Choosing moments to bound the energy of an eight-site piece of the triangular lattice in the Hubbard model

The sites, with one orbital each, lie on a triangular grid:

 1   2   3   4
   5   6   7
     8

The 13 nearest-neighbour bonds are 1–2–3–4, 5–6–7, 1–5, 2–5, 2–6, 3–6, 3–7, 4–7, 5–8 and 6–8. The Hamiltonian is H = −t Σ hᵢⱼ + U Σ nᵢ↑nᵢ↓, where hᵢⱼ = Σσ (c†ᵢσ cⱼσ + h.c.) hops along a bond. Here t = 1 and U = 8, so energies are in units of t.

E₀ is the lowest energy of this finite lattice model with eight electrons. Which of 10 families of constraints raise a lower bound on it most cheaply?

Bounds are rounded outwards (lower ones down, upper ones up), and in the table of candidates, shares between 1.5% and 2% are rounded down. Unless stated otherwise, gaps and percentages come from the printed numbers.

The one-electron levels are −3.569, −1.841, −0.651, 0.189, 0.786, 1.367, 1.774 and 1.944, so eight free electrons close a shell below a gap of 0.597, at a total of −11.74. With the interaction, the best determinant found, which breaks spin symmetry with |n↑ − n↓| up to 0.94, gives E₀ ≤ −2.262, and a Lanczos vector of spin 0 over 4900 determinants gives E₀ ≤ −3.128. Their difference, 0.866, serves as the correlation energy.

A ground state makes the matrix ⟨A†B⟩ positive semidefinite for A, B in any list of operators, and has ⟨A†(Σnᵢ − 8)⟩ = 0, so the least ⟨H⟩ under these conditions is a lower bound. The first list has 1, cᵢσ, nᵢ, nᵢ↑nᵢ↓, cᵢ↑cᵢ↓, the spins Sᵢ and their adjoints. Averaging over spin rotations leaves 212 unknown moments, and the bound is −11.558. No state has the optimal moments found. They make site 5 empty, single and double with probabilities p₀ = 0.000, p₁ = 1.000 and p₂ = 0.000, for which Cauchy–Schwarz limits √(⟨h₁₅⟩² + ⟨h₂₅⟩² + ⟨h₅₆⟩² + ⟨h₅₈⟩²) to √(8p₁)(√p₀ + √p₂) = 0.00, yet they have √(1.331² + 0.533² + 0.445² + 1.151²) = 1.89.

At site 7 the equations of motion are
  [c₇↑, H] = −c₃↑ − c₄↑ − c₆↑ + 8n₇↓c₇↑,
  [n₇↓c₇↑, H] = 8n₇↓c₇↑ − (n₇↓c₃↑ − S⁻₇c₃↓ + c†₃↓c₇↑c₇↓) − (n₇↓c₄↑ − S⁻₇c₄↓ + c†₄↓c₇↑c₇↓) − (n₇↓c₆↑ − S⁻₇c₆↓ + c†₆↓c₇↑c₇↓).
They suggest some of these 10 candidates, each taken together with adjoints, spin-rotated images and i ↔ j:
- Hubbard operators: nᵢ↓cᵢ↑ on the 8 sites
- bond hops: c†ᵢσ cⱼσ′ on the 13 bonds
- spin-dressed electrons: Sᶻᵢcⱼ↑ + S⁻ᵢcⱼ↓ on the 13 bonds
- pair-dressed holes: c†ⱼ↓cᵢ↑cᵢ↓ on the 13 bonds
- spin-3/2 operators: S⁺ᵢcⱼ↓ on the 13 bonds
- electron triples: cᵢ↑cᵢ↓cⱼ↑ on the 13 bonds
- distant spin dressings: Sᶻᵢcₖ↑ + S⁻ᵢcₖ↓ on the 11 pairs i, k two bonds apart
- distant pair dressings: c†ₖ↓cᵢ↑cᵢ↓ on the 11 pairs i, k two bonds apart
- two-site density matrices: ρ ⪰ 0 on the 13 bonds
- three-site density matrices: ρ ⪰ 0 on the 22 connected triples

Each round tries every candidate left. The table gives the share of the remaining gap that it closes, and in brackets the moments that it adds. Of those that close at least 2% and a third of the round's largest share, the best per added moment is kept. A row ends when its family is kept. We stop after six rounds. Figures for sets whose bounds aren't printed use unrounded values.

candidate | round 1 | round 2 | round 3 | round 4 | round 5 | round 6
Hubbard operators | 79% (84) | 63% (45)
bond hops | 81% (492) | 65% (466) | 22% (466) | 5% (382) | 0.4% (382) | 1% (313)
spin-dressed electrons | 0% (473) | 25% (434) | 68% (554)
pair-dressed holes | 46% (426) | 7% (400) | 9% (556) | 9% (886) | 10% (886) | 11% (1116)
spin-3/2 operators | 0% (404) | 10% (378) | 1% (378) | 14% (156)
electron triples | 0% (422) | 9% (396) | 1.7% (396) | 1% (362) | 0.4% (362) | 0.1% (362)
distant spin dressings | 0% (364) | 16% (364) | 16% (451) | 39% (786) | 29% (672)
distant pair dressings | 11% (332) | 8% (332) | 1% (442) | 2% (795) | 1.6% (795) | 1.9% (987)
two-site density matrices | 47% (39)
three-site density matrices | 82% (1568) | 66% (1529) | 46% (1496) | 28% (1230) | 16% (1230) | 7% (1166)

round | added | moments | largest block | seconds for the kept set | E₀ ≥ | gap/correlation energy
1 | two-site density matrices | 251 | 16 | 0.1 | −7.608 | 517%
2 | Hubbard operators | 296 | 16 | 0.2 | −4.798 | 193%
3 | spin-dressed electrons | 850 | 42 | 0.9 | −3.655 | 61%
4 | spin-3/2 operators | 1006 | 42 | 0.9 | −3.580 | 52%
5 | distant spin dressings | 1678 | 64 | 2.7 | −3.450 | 37%
6 | pair-dressed holes | 2794 | 90 | 9.4 | −3.416 | 33%

The spin-dressed electrons work together with the two-site density matrices: they raise the bound by under 0.001 in round 1, but by 1.123 in round 2. Once the Hubbard operators are in, the gain from bond hops falls from 2.916 to 0.371. Leaving one family out of the final set multiplies its gap by 1.00 (two-site density matrices), 8.8 (Hubbard operators), 4.2 (spin-dressed electrons), 1.01 (spin-3/2 operators), 1.42 (distant spin dressings) and 1.12 (pair-dressed holes).

Here are some uncertified moments of the optima found, beside the trial state's. Some spin correlations are left out.

moment | round 1 | round 2 | round 6 | trial state
⟨n₁⟩ | 1.001 | 1.004 | 0.999 | 0.995
⟨n₂⟩ | 1.002 | 1.002 | 1.000 | 1.004
⟨n₃⟩ | 0.995 | 0.992 | 1.005 | 1.010
⟨n₄⟩ | 1.006 | 1.006 | 0.993 | 0.989
⟨n₅⟩ | 0.998 | 0.997 | 1.003 | 1.004
⟨n₁↑n₁↓⟩ | 0.051 | 0.036 | 0.040 | 0.039
⟨n₂↑n₂↓⟩ | 0.051 | 0.065 | 0.057 | 0.054
⟨n₃↑n₃↓⟩ | 0.047 | 0.053 | 0.057 | 0.055
⟨n₄↑n₄↓⟩ | 0.051 | 0.032 | 0.031 | 0.027
⟨n₅↑n₅↓⟩ | 0.049 | 0.056 | 0.057 | 0.053
⟨h₁₂⟩ | 0.890 | 0.662 | 0.629 | 0.648
⟨h₁₅⟩ | 0.911 | 0.682 | 0.631 | 0.627
⟨h₂₃⟩ | 1.011 | 0.765 | 0.676 | 0.664
⟨h₂₅⟩ | 0.635 | 0.520 | 0.309 | 0.204
⟨h₂₆⟩ | 0.799 | 0.492 | 0.312 | 0.199
⟨S₁·S₂⟩ | – | – | −0.354 | −0.375
⟨S₁·S₅⟩ | – | – | −0.354 | −0.353
⟨S₂·S₃⟩ | – | – | −0.346 | −0.392
⟨S₂·S₅⟩ | – | – | 0.011 | 0.080

The mean occupations per one-electron orbital, each rounded on its own, are:

level | round 1 | round 2 | round 6 | trial state
−3.569 | 1.962 | 1.866 | 1.696 | 1.659
−1.841 | 1.972 | 1.662 | 1.542 | 1.487
−0.651 | 1.887 | 1.412 | 1.400 | 1.376
0.189 | 1.366 | 1.109 | 1.089 | 1.097
0.786 | 0.547 | 0.791 | 0.827 | 0.815
1.367 | 0.183 | 0.487 | 0.530 | 0.514
1.774 | 0.050 | 0.361 | 0.490 | 0.551
1.944 | 0.034 | 0.311 | 0.428 | 0.501

With the multipliers checked in interval arithmetic, the families kept give −3.416 ≤ E₀ ≤ −3.128. For other values of U, here is the bracket with the first list and Hubbard operators, and the share of it that one more family closes.

U | −8 | −2 | 1 | 2 | 4 | 16
E₀ ≤ | −35.704 | −16.433 | −9.821 | −8.179 | −5.664 | −1.617
E₀ ≥ | −36.907 | −16.862 | −10.006 | −8.751 | −6.976 | −2.938
bond hops | 8% | 9% | 13% | 17% | 18% | 21%
spin-dressed electrons | 17% | 38% | 69% | 67% | 65% | 78%
pair-dressed holes | 24% | 24% | 18% | 13% | 8% | 5%
spin-3/2 operators | 0% | 0% | 0% | 0% | 0% | 0%
electron triples | 0% | 0% | 0% | 0% | 0% | 0%
distant spin dressings | 1% | 13% | 31% | 24% | 17% | 8%
distant pair dressings | 6% | 12% | 10% | 5% | 2% | 0.1%
two-site density matrices | 4% | 3% | 0% | 1% | 3% | 7%
three-site density matrices | 45% | 30% | 33% | 40% | 43% | 56%